Three lower bounds compared for a quadratic-plus-quartic potential in two dimensions

(a) A particle in two dimensions has H = −∇² + V with V = 2r⁴ + r²/4 (ħ²/2m = 1). E₀ is its lowest energy with angular momentum ℓ = 3. Bound E₀ by a solvable potential, by a factorization and by Temple's inequality.
(b) As in (a), with V = 2r⁴ + 4r².

Bounds are rounded outwards (lower ones down, upper ones up), and energy variances are rounded up. Gaps, percentages and ratios of misses come from the rounded numbers as printed.

(a) Writing ψ = r³e^(3iθ)f(r) makes f a radial function in 8 dimensions, with ∇²f = f″ + 7f′/r and weight r⁷.

The harmonic potential V₀ = 25r²/4 has levels eₙ = (5/2)(4n + 8). Since
  V − V₀ + 9/2 = 2r⁴ − 6r² + 9/2 = 2(r² − 3/2)² ≥ 0
min–max gives E₀ ≥ 20 − 9/2 = 31/2.

For real W(r), integrating ‖f′ + Wf‖² by parts gives H = A†A + U, with A = d/dr + W and U = V + div W − W², where div W = W′ + 7W/r (it is enough to treat f that vanish near r = 0). As A†A ≥ 0, E₀ ≥ inf U, and a number lies under U if the difference can be written with no negative term. With W = br² + a, U = (2 − b²)r⁴ + (1/4 − 2ab)r² + 9br − a² + 7a/r, and inf U is largest near a = 1.14 and b = 1.40. For W = 69r²/50 + 59/50,
  div W = 621r/50 + 413/(50r) and W² = 4761r⁴/2500 + 4071r²/1250 + 3481/2500
  U = 239r⁴/2500 − 7517r²/2500 + 621r/50 − 3481/2500 + 413/(50r)
  r(U − 487/30) = 239r⁵/2500 − 7517r³/2500 + 621r²/50 − 132193r/7500 + 413/50 = (r − 7/6)²[(r − 3)²(239r/2500 + 41/75) + (1/4)(r − 2)² + 4819r/6000 + 16361/216000] + (1/64)(r − 5/2)² + 2411r/648000 + 1427/972000 ≥ 0
so E₀ ≥ 487/30 > 16.233.

Let E₁ be the next level in this sector. The harmonic potential V₀ = 9r² has levels eₙ = 3(4n + 8). Since
  V − V₀ + 77/8 = 2r⁴ − 35r²/4 + 77/8 = 2(r² − 35/16)² + 7/128 ≥ 0
min–max gives E₁ ≥ 36 − 77/8 = 211/8. If E₁ ≥ ρ, then (H − E₀)(H − ρ) ≥ 0, so a state of mean energy η < ρ and variance σ² gives Temple's bounds η − σ²/(ρ − η) ≤ E₀ ≤ η.

For f = (1 + 7r²/8)φ with φ = e^(−7r²/4), (H − 17)f = (7r⁶/4 − 17r⁴/2 + 79r²/8 − 3)φ. Averaging over the normalized φ², ⟨rⁿ⁺²⟩/⟨rⁿ⟩ = (n + 8)/7, so ⟨r²⟩ = 8/7, ⟨r⁴⟩ = 80/49, ⟨r⁶⟩ = 960/343, ⟨r⁸⟩ = 1920/343, ⟨r¹⁰⟩ = 30720/2401 and ⟨r¹²⟩ = 552960/16807. Then
  ‖f‖² = ⟨49r⁴/64 + 7r²/4 + 1⟩ = 5/4 + 2 + 1 = 17/4
  (f, (H − 17)f) = ⟨49r⁸/32 − 91r⁶/16 + 9r⁴/64 + 29r²/4 − 3⟩ = 60/7 − 780/49 + 45/196 + 58/7 − 3 = −359/196
  ‖(H − 17)f‖² = ⟨49r¹²/16 − 119r¹⁰/4 + 1709r⁸/16 − 1427r⁶/8 + 9505r⁴/64 − 237r²/4 + 9⟩ = 34560/343 − 130560/343 + 205080/343 − 171240/343 + 47525/196 − 474/7 + 9 = 71/28
so η = 17 + (−359/196)/(17/4) = 13802/833 and σ² = (71/28)/(17/4) − (359/833)² < 0.411. Thus E₀ ≥ 13802/833 − 0.411/(211/8 − 13802/833) > 16.527.

So 16.527 ≤ E₀ ≤ 16.570, a gap of 0.26% of the height above the bottom of the well. Numerically (uncertified) E₀ ≈ 16.5528. On the same scale the lower bounds 15.500, 16.233 and 16.527 miss it by 6.4%, 1.9% and 0.16%, and the upper by 0.10%. Here Temple's inequality comes 0.3198/0.0258 ≈ 12 times closer than the factorization.

(b) The harmonic potential V₀ = 9r² has levels eₙ = 3(4n + 8). Since
  V − V₀ + 25/8 = 2r⁴ − 5r² + 25/8 = 2(r² − 5/4)² ≥ 0
min–max gives E₀ ≥ 24 − 25/8 = 167/8.

With W = br² + ar, U = (2 − b²)r⁴ − 2abr³ + (4 − a²)r² + 9br + 8a, and inf U is largest near a = 2.66 and b = 0.384. For W = r²/3 + 8r/3,
  div W = 3r + 64/3 and W² = r⁴/9 + 16r³/9 + 64r²/9
  U = 17r⁴/9 − 16r³/9 − 28r²/9 + 3r + 64/3
  U − 85/4 = 17r⁴/9 − 16r³/9 − 28r²/9 + 3r + 1/12 = (r − 9/8)²(17r²/9 + 89r/36 + 35/576) + r/128 + 79/12288 ≥ 0
so E₀ ≥ 85/4 = 21.25.

With the same comparison to V₀ = 9r², min–max gives E₁ ≥ 36 − 25/8 = 263/8.

For f = (1 + r²)φ with φ = e^(−2r²), (H − 22)f = (2r⁶ − 10r⁴ + 14r² − 6)φ. Averaging over the normalized φ², ⟨rⁿ⁺²⟩/⟨rⁿ⟩ = (n + 8)/8, so ⟨r²⟩ = 1, ⟨r⁴⟩ = 5/4, ⟨r⁶⟩ = 15/8, ⟨r⁸⟩ = 105/32, ⟨r¹⁰⟩ = 105/16 and ⟨r¹²⟩ = 945/64. Then
  ‖f‖² = ⟨r⁴ + 2r² + 1⟩ = 5/4 + 2 + 1 = 17/4
  (f, (H − 22)f) = ⟨2r⁸ − 8r⁶ + 4r⁴ + 8r² − 6⟩ = 105/16 − 15 + 5 + 8 − 6 = −23/16
  ‖(H − 22)f‖² = ⟨4r¹² − 40r¹⁰ + 156r⁸ − 304r⁶ + 316r⁴ − 168r² + 36⟩ = 945/16 − 525/2 + 4095/8 − 570 + 395 − 168 + 36 = 23/16
so η = 22 + (−23/16)/(17/4) = 1473/68 and σ² = (23/16)/(17/4) − (23/68)² = 1035/4624. Thus E₀ ≥ 1473/68 − (1035/4624)/(263/8 − 1473/68) = 26403/1220 > 21.6418.

So 21.6418 ≤ E₀ ≤ 21.6618, a gap of 0.092% of the height above the bottom of the well. Numerically (uncertified) E₀ ≈ 21.65645. On the same scale the lower bounds 20.8750, 21.2500 and 21.6418 miss it by 3.6%, 1.9% and 0.068%, and the upper by 0.025%. Here Temple's inequality comes 0.40645/0.01465 ≈ 28 times closer than the factorization.